The saturation field of a spin-(3/2, ½) Heisenberg strip with two sites, one hexagon and two heptagons per cell

Each cell n ∈ ℤ has spins aₙ and bₙ of lengths 3/2 and ½ (ħ = 1), and

H = H₀ − h Sᶻ_total, with H₀ = Σₙ [0.25 (aₙ·bₙ₊₁ + bₙ·aₙ₊₂) + aₙ·aₙ₊₂].

Bracket h_sat, the least h at which the polarized state is a ground state.

Upper bounds are rounded up.

The polarized state has ⟨H₀⟩ = 2 × 0.25 × 3/4 + 9/4 = 2.625 per cell. A magnon (one spin lowered by a step) of momentum k costs an eigenvalue of h + T, where the Hermitian matrix T has

T_aa = −3.25 + 3 cos 2k, T_bb = −0.75, T_ab = 0.125√3 (e^(ik) + e^(−2ik)).

With u = cos k, det(h + T) = h² + 6u²h − 7h − 0.375u³ − 4.5u² + (9/32)u + 147/32. This is h(h − 1) at k = 0 and (h − 0.75)(h − 0.25) at k = π. Over all k, the largest root in h occurs at k ≈ 0.501π. Below it a magnon lowers the energy, so h_sat ≥ h₁ ≈ 6.26710.

For each spin let ν = s − Sᶻ and β = S⁺/√(2s). Then, summing the quadratic form over sites, H = const + β†(h + T)β + V, with

V = Σₙ [0.25 [ν(aₙ)ν(bₙ₊₁) + ν(bₙ)ν(aₙ₊₂)] + ν(aₙ)ν(aₙ₊₂) + (h − 3.25) ν(aₙ)(ν(aₙ) − 1)/3].

Every part is nonnegative at h₁, so h_sat = h₁ exactly.

For comparison, H is the sum of the translates of

K = (1/4) (a₁·b₂ + b₁·a₃) + a₁·a₃ − h[(1/3) (aᶻ₁ + aᶻ₂ + aᶻ₃) + (1/2) (bᶻ₁ + bᶻ₂)],

whose polarized state lies below all its states with 1, 2, 3 and 4 magnons beyond h ≈ 9.4075, 7.910, 6.413 and 4.814 respectively (no larger number needs more than the highest of these), so h_sat ≤ 9.408. Adding to K the best terms that cancel between translates gives 6.26711.

With coupling g on aₙ·aₙ₊₂, the cluster a₁…b₃ confirms each h₁ as h_sat to 0.00001:

g | h₁ | reached at
−1 | 1 | k = 0
0.25 | 1.8463 | k ≈ 0.526π
0.5 | 3.2880 | k ≈ 0.506π
1.5 | 9.2610 | k ≈ 0.501π
2 | 12.2582 | k ≈ 0.500π
3 | 18.2554 | k ≈ 0.500π